Gap of a valence-bond solid of spins 3/2 and 2

An infinite chain repeats the sites A, B, C, of spins 3/2, 3/2, 2. H = Σhᵢ has 2P(3) on AB, P(5/2) + P(7/2) on BC and 4P(5/2) + 4P(7/2) on CA, where P(J) projects two neighbours on total spin J. Bound the bulk gap Δ.

All bounds are rounded outwards (lower ones down, upper ones up). The percentage width comes from the printed bounds, as does the percentage after “at least”, which is rounded down.

The ground state Ω has n = 1, 2, 2 spin-½ singlets on AB, BC, CA, which caps J at 2, 3/2, 3/2, and is unique by the AKLT argument. With x = Sᵢ·Sᵢ₊₁:
AB: J = 0, 1, 2, 3 has x = −15/4, −11/4, −3/4, 9/4, so h = (4x + 15)(4x + 11)(4x + 3)/2880
BC: J = 1/2, 3/2, 5/2, 7/2 has x = −9/2, −3, −1/2, 3, so h = −(2x + 9)(x + 3)(x − 4)/90
CA: J = 1/2, 3/2, 5/2, 7/2 has x = −9/2, −3, −1/2, 3, so h = −2(2x + 9)(x + 3)(x − 4)/45

Upper bounds. The single mode ΣuᵢSᵢᶻΩ is orthogonal to Ω. Sᵢᶻ raises a bond's total spin J by at most 1, so the bond costs K|uᵢ − uᵢ₊₁|², with K the product of the top J's probability, the mean squared matrix element and the first penalty. Correlations are ⟨SᵢᶻSⱼᶻ⟩ = (Sᵢ+1)(Sⱼ+1)/3 times −n/(n+2) for each bond between.
bond | J: probability | squared element | K | −n/(n+2)
AB | 0: 1/6, 1: 5/12, 2: 5/12 | 2 → 3: 7/20 | 7/24 | −1/3
BC | 1/2: 1/2, 3/2: 1/2 | 3/2 → 5/2: 7/10 | 7/20 | −1/2
CA | 1/2: 1/2, 3/2: 1/2 | 3/2 → 5/2: 7/10 | 7/5 | −1/2
For uᵢ = (−1)ⁱ a cell has energy 49/6 and squared norm 173/11, so Δ ≤ 539/1038. Multiplying uᵢ by 1, −4, −2 on A, B, C changes these to 133/8 and 589/12, so Δ ≤ 21/62. Optimizing a plane wave that alters Ω's matrix-product tensors on 1, 2, 3 sites (13, 51, 210 parameters, 0.1 s) gives Δ ≤ 0.338, 0.307, 0.302 at a phase per cell of π. On 2 sites, waves with Sᶻ = 0, 1, 2 give 0.307, 0.307, 0.842.

On three sites the penalized spins of the two bonds overlap by 6j symbols. The lowest sectors of h₁ + h₂ with several states in which both bonds can be penalized:
sites | total spin | bond spins | overlaps | least nonzero level
ABC | 1 | 3 × 5/2 | [[√2/10]] | 25E² − 75E + 49 = 0, E = (15 − √29)/10
ABC | 2 | 3 × 5/2,7/2 | [[3√21/35,√7/35]] | (E − 1)(25E² − 75E + 42) = 0, E = (15 − √57)/10
ABC | 3 | 3 × 5/2,7/2 | [[9√7/35,√70/35]] | (E − 1)(25E² − 75E + 24) = 0, E = (15 − √129)/10
ABC | 4 | 3 × 5/2,7/2 | [[√35/7,√14/7]] | 1
BCA | 1 | 5/2 × 5/2 | [[3/10]] | 25E² − 125E + 91 = 0, E = (25 − 3√29)/10
BCA | 2 | 5/2,7/2 × 5/2,7/2 | [[47/70,4√3/35], [4√3/35,1/35]] | 625E⁴ − 6250E³ + 19300E² − 18375E + 4704 = 0, E = 0.4103
BCA | 3 | 5/2,7/2 × 5/2,7/2 | [[23/35,6√10/35], [6√10/35,1/7]] | (E − 5)(25E² − 125E + 96) = 0, E = (25 − √241)/10
BCA | 4 | 5/2,7/2 × 5/2,7/2 | [[−3/7,2√10/7], [2√10/7,3/7]] | 5
CAB | 1 | 5/2 × 3 | [[√2/10]] | 25E² − 150E + 196 = 0, E = (15 − √29)/5
CAB | 2 | 5/2,7/2 × 3 | [[3√21/35], [√7/35]] | (E − 4)(25E² − 150E + 168) = 0, E = (15 − √57)/5
CAB | 3 | 5/2,7/2 × 3 | [[9√7/35], [√70/35]] | (E − 4)(25E² − 150E + 96) = 0, E = (15 − √129)/5
CAB | 4 | 5/2,7/2 × 3 | [[√35/7], [√14/7]] | 4
Over all sectors, listed or not, the nonzero levels are at least 0.3642 on ABC; 0.4102 on BCA; 0.7284 on CAB. As H² ≥ Σ(hᵢ + hᵢ₊₁)² − Σhᵢ², and h² is at most its largest weight times h, H² ≥ γH holds with γ, set by CA, equal to 0.4102 + 0.7284 − 4, which is not positive.

Lower bounds. Let εₘ be the least nonzero level of m consecutive terms with open ends. Terms more than 1 apart commute, so their products are ≥ 0, and ‖h‖ ≤ 4. Squaring the block and adding its translates, as Knabe did, then gives Δ ≥ (mεₘ − 4)/(m − 1), which no length below makes positive. More flexibly, a semidefinite program makes Σᵢⱼhᵢhⱼ/(m − |i − j|) − γΣhᵢ/m + Y⊗1 − 1⊗Y ≥ 0 on the block, where Y acts on the excited states of m − 1 terms, within each total spin. Over all translates Y cancels and only distant products are missing, so H² ≥ γH and Δ ≥ γ.
m | largest matrix | εₘ ≥ | its total spin and sites | unknowns in Y | γ | seconds
2 | 4 | 0.3642 | 3, ABC | 5 | fails (≈ −0.81) | 0.05
3 | 13 | 0.3332 | 3/2, ABCA | 61 | 0.133 | 0.2
4 | 46 | 0.3402 | 3, ABCAB | 777 | 0.282 | 1
5 | 160 | 0.3339 | 3, ABCABC | – | not run | 0.2

What mattered at m = 4. Each version of that inequality is limited by a worst block state (uncertified), whose products at distance 0, 1, … add up to about the best γ, in units of its energy. With Y = 0 it has 12, 57, 16, 15% of its energy on successive terms, whereas Y forces equal shares, on average over where the block starts.
version | % of its energy in the leading parts of h | products by distance | γ
Y = 0 | BC(5/2): 55, AB(3): 27, CA(5/2): 15, BC(7/2): 2, the rest: 1 | 1.7643, −1.9811, 0.2138, 0.0036 | 0.000541
no products beyond distance 1 | BC(5/2): 47, AB(3): 31, CA(5/2): 19, BC(7/2): 2, the rest: 1 | 1.905, −1.951 | none
full | BC(5/2): 63, AB(3): 23, CA(5/2): 13, BC(7/2): 1, the rest: <1 | 1.630, −1.499, 0.146, 0.006 | 0.282

So 0.282 ≤ Δ ≤ 0.302, a width of 6.6% of the upper bound. The bound from the best explicit u above is too high by at least 12%.